The transverse-field Ising model on a 10-site fragment of the kagome lattice, at Γ = 2

With Pauli matrices on 10 sites, H = C − Γ Σ Xᵢ and C = Σ J ZᵢZⱼ over 13 bonds:
J = −1 on 1–2, 1–3, 2–3, 3–4, 3–6, 4–5, 4–6, 6–8, 6–9, 7–8, 7–10, 8–9, 8–10
Bound the lowest energy E₀.

Bounds are rounded outwards (lower ones down, upper ones up), and the values g(b) are rounded down before they are summed. Errors come from the printed bounds.

C is least, −13, in 2 configurations, such as all up. So −13 − 10×2 = −33 ≤ E₀ ≤ −20, the energy with every X = 1. Give each site half of its bonds' energy, of size at most ½Σ|J|. Xᵢ anticommutes with that, so E₀ ≥ −√(2² + 0.5²) − 5×√(2² + 1²) − √(2² + 1.5²) − 3×√(2² + 2²) ≥ −24.228.

No off-diagonal element is positive, so E₀ ≥ min Hψ/ψ over configurations, for any ψ > 0 (Barta). Take ψ = r^(C/2) with r = 0.771. If flipping site i raises C by 2bᵢ, then Hψ/ψ = Σ g(bᵢ) with g(b) = −b/2 − 2×0.771ᵇ, which is at least −2.707 at b = 4, −2.417 at 3, −2.189 at 2, −2.042 at 1, −2 at 0, −2.095 at −1, −2.365 at −2, −2.864 at −3, −3.66 at −4. The worst configuration at each value of C:
C | configurations | down spins of the worst | Hψ/ψ
−13 | 2 | {} | 3g(4) + g(3) + 5g(2) + g(1) ≥ −23.525
−11 | 2 | {5} | 3g(4) + 5g(2) + g(1) + g(−1) ≥ −23.203
−9 | 24 | {1} | 2g(4) + g(3) + 4g(2) + g(1) + g(0) + g(−2) ≥ −22.994
−7 | 24 | {4} | g(4) + 7g(2) + g(−1) + g(−3) ≥ −22.989
−5 | 108 | {8} | g(4) + g(3) + 3g(2) + g(1) + 3g(0) + g(−4) ≥ −23.393
−3 | 108 | {3,5} | g(4) + 4g(2) + 2g(0) + 2g(−1) + g(−4) ≥ −23.313
−1 | 216 | {1,8} | g(3) + 2g(2) + g(1) + 4g(0) + g(−2) + g(−4) ≥ −22.862
1 | 216 | {4,8} | 3g(2) + 4g(0) + g(−1) + g(−3) + g(−4) ≥ −23.186
3 | 162 | {3,8} | 2g(1) + 6g(0) + 2g(−4) ≥ −23.404
5 | 162 | {3,5,8} | 6g(0) + 2g(−1) + 2g(−4) ≥ −23.51
So Barta's bound is E₀ ≥ −23.525.

The eigenvector certifies −22.12513 ≤ E₀ ≤ −22.12512. It has mean X ≈ 0.86, and weight ≈ 0.074 on the 2 minima of C. Optimized Barta and Rayleigh bounds, with sizes counted after symmetry, and errors from that upper end relative to the 2.12512 that it gains below −20:
  log ψ ∝ C (1 parameter): −23.519 (66%) and −22.037 (4.1%)
  a weight per bond (11 parameters): −23.127 (47%) and −22.041 (4.0%)
  + ZᵢZⱼ at distance 2 (21 parameters): −22.641 (24%) and −22.113 (0.57%)
  + all ZᵢZⱼ (30 parameters, 0.1 s): −22.448 (15%) and −22.1203 (0.23%)
  + any function of each bᵢ (37 parameters, 0.2 s): −22.245 (5.6%) and −22.1239 (0.057%)
Minimizing ⟨H⟩ subject only to ⟨O†O⟩ ≥ 0 needs no enumeration. It gives −22.352 (11%; 98 moments) with O spanned by 1 and single Paulis, −22.352 (11%; 205 moments) with bond ZZ too and −22.1327 (0.36%; 1120 moments, 1 s) with all bond strings.

The two simple lower bounds at other fields, each retuned:
Γ | anticommutation ≥ | r | Barta ≥ | E₀ ≤
0.25 | −13.29 | 0.43 | −13.39 | −13.14
1 | −16.71 | 0.637 | −16.43 | −15.26
3 | −33.03 | 0.8386 | −32.29 | −31.28
10 | −100.97 | 0.9499 | −100.62 | −100.34